Lowest level of a polyomino of 18 squares with attractive walls

· A · · · ·
· B C D · ·
E F G H I ·
J K L M N O
· P Q R · ·

In the union of these 18 unit squares, a particle has the energy ∫|∇ψ|² + ∮αψ², so that ∂ψ/∂n + αψ = 0 on the boundary. Here α = −1 on every wall. Bound the lowest eigenvalue λ, in the continuum. How does λ respond to a change of one wall?

Bounds are rounded outwards (lower ones down, upper ones up). Gaps come from the printed bounds.

A constant ψ gives λ ≤ (−1×22)/18 = −11/9. Along a straight run of squares, the energy per unit probability is at least the lowest level of an interval with the same length and end coefficients.

direction | runs | length | α at the ends | level ≥
along x | A | 1 | −1, −1 | −2.383
along x | BCD, PQR | 3 | −1, −1 | −1.170
along x | EFGHI | 5 | −1, −1 | −1.026
along x | JKLMNO | 6 | −1, −1 | −1.010
along y | ABFKP | 5 | −1, −1 | −1.026
along y | CGLQ, DHMR | 4 | −1, −1 | −1.067
along y | EJ, IN | 2 | −1, −1 | −1.440
along y | O | 1 | −1, −1 | −2.383

No square's two runs are cheaper than A's, so slicing gives λ ≥ −3.409.

From above, try a piecewise bilinear ψ with these corner values:

 ·  3  3  ·  ·  ·  ·
 ·  1  1  0  1  ·  ·
 0  0  0  0  1  4  ·
 0  0  0  0  1  4 19
 0  0  0  0  1  7 19
 ·  0  0  0  1  ·  ·

Summed over A to R, ∫|∇ψ|² = (24 + 6 + 4 + 6 + 0 + 0 + 0 + 6 + 54 + 0 + 0 + 0 + 6 + 144 + 1116 + 0 + 0 + 6)/6 = 686/3 and ∫ψ² = (156 + 12 + 4 + 12 + 0 + 0 + 0 + 12 + 252 + 0 + 0 + 0 + 12 + 450 + 5958 + 0 + 0 + 12)/36 = 1720/9. The integral of ψ² is 756 where α = −1. So λ ≤ −2373/860 ≤ −2.759.

Hersch's method gives each shared edge its own number p, and adds p∫ψ² over that edge to the energy on one side and −p∫ψ² on the other, which changes nothing in total. Each square then separates into intervals with these Robin coefficients at their ends (α at walls), and λ is at least the lowest square's level. The table gives each interval's two coefficients and its ground state, with rounded constants and coordinates measured within the square, and adds up the exact levels, each rounded down.

square | x ends: ground state | y ends: ground state | level ≥
A | (−1, −1): cosh(1.54x − 0.77) | (1.5, −1): sinh(0.929y + 0.72) | −2.383 − 0.864 = −3.247
B | (−1, 1): exp(−x) | (2, −1.5): sinh(1.48y + 0.95) | −1.000 − 2.181 = −3.181
C | (−1, −0.6): cosh(1.38(1−x) − 0.47) | (0.5, −1): cosh(1.09y + 0.50) | −1.908 − 1.184 = −3.092
D | (0.6, −1): cosh(1.07x + 0.64) | (−0.7, −1): cosh(1.42y − 0.54) | −1.142 − 2.012 = −3.154
E | (−1, −0.7): cosh(1.42(1−x) − 0.54) | (0.6, −1): cosh(1.07y + 0.64) | −2.012 − 1.142 = −3.154
F | (0.7, 0.4): cos(0.995x − 0.61) | (0.6, −2): cosh(2.04y + 0.30) | 0.990 − 4.151 = −3.161
G | (−0.4, −1.4): cosh(1.60x − 0.25) | (0, −0.5): cosh(0.772y) | −2.569 − 0.596 = −3.165
H | (1.4, −1.7): cosh(1.71x + 1.2) | (−0.6, 0.7): sinh(0.557(1−y) + 1.1) | −2.928 − 0.310 = −3.238
I | (1.7, −1): sinh(0.905x + 0.59) | (−1, −1): cosh(1.54y − 0.77) | −0.819 − 2.383 = −3.202
J | (−1, 0.3): cosh(1.13(1−x) + 0.27) | (−1, −0.6): cosh(1.38(1−y) − 0.47) | −1.275 − 1.908 = −3.183
K | (−0.3, −0.9): cosh(1.21x − 0.25) | (−0.9, −0.6): cosh(1.32(1−y) − 0.49) | −1.467 − 1.746 = −3.213
L | (0.9, −1.7): cosh(1.73x + 0.58) | (−0.2, 0): cosh(0.463(1−y)) | −3.007 − 0.215 = −3.222
M | (1.7, −2.1): cosh(2.11x + 1.1) | (0.9, 0.6): cos(1.15y − 0.67) | −4.438 + 1.315 = −3.123
N | (2.1, −1.5): sinh(1.47x + 0.87) | (−1, 1): exp(−y) | −2.169 − 1.000 = −3.169
O | (1.5, −1): sinh(0.929x + 0.72) | (−1, −1): cosh(1.54y − 0.77) | −0.864 − 2.383 = −3.247
P | (−1, −0.8): cosh(1.46(1−x) − 0.62) | (−1, 0.9): cosh(1.02(1−y) + 1.4) | −2.125 − 1.033 = −3.158
Q | (0.8, −1.3): cosh(1.35x + 0.68) | (−1, 0.2): cosh(1.15(1−y) + 0.18) | −1.811 − 1.326 = −3.137
R | (1.3, −1): sinh(0.956x + 0.94) | (−1, −0.9): cosh(1.50(1−y) − 0.69) | −0.914 − 2.248 = −3.162

Hence λ ≥ −3.247, set by A and O. Subdividing tightens this. Each row below uses the optimal p on its grid for the lower bound, and Rayleigh–Ritz with piecewise biquadratic functions for the upper one. Graded parts grow as 1:3:5:… from both ends.

parts per side | numbers p | functions | lower | upper | gap/(−upper) | time
1 | 25 | 95 | −3.240 | −3.194 | 1.4% | 10 ms
2 equal | 122 | 333 | −3.220 | −3.202 | 0.56% | 20 ms
4 graded | 532 | 1241 | −3.2098 | −3.2050 | 0.15% | 60 ms
8 graded | 2216 | 4785 | −3.2069 | −3.2056 | 0.041% | 0.2 s
16 graded | 9040 | 18785 | −3.20602 | −3.20570 | 0.010% | 1.0 s

With a single wall changed, the same two methods give these enclosures of λ, for seven of the 16 walls.

wall | α | lower | upper
top of E | −1 → 0 | −3.207 | −3.205
left of AB | −1 → 0 | −3.207 | −3.205
left of P | −1 → 0 | −3.207 | −3.205
bottom of J | −1 → 0 | −3.207 | −3.205
top of A | −1 → 0 | −3.207 | −3.205
right of D | −1 → 0 | −3.206 | −3.204
right of I | −1 → 0 | −3.192 | −3.190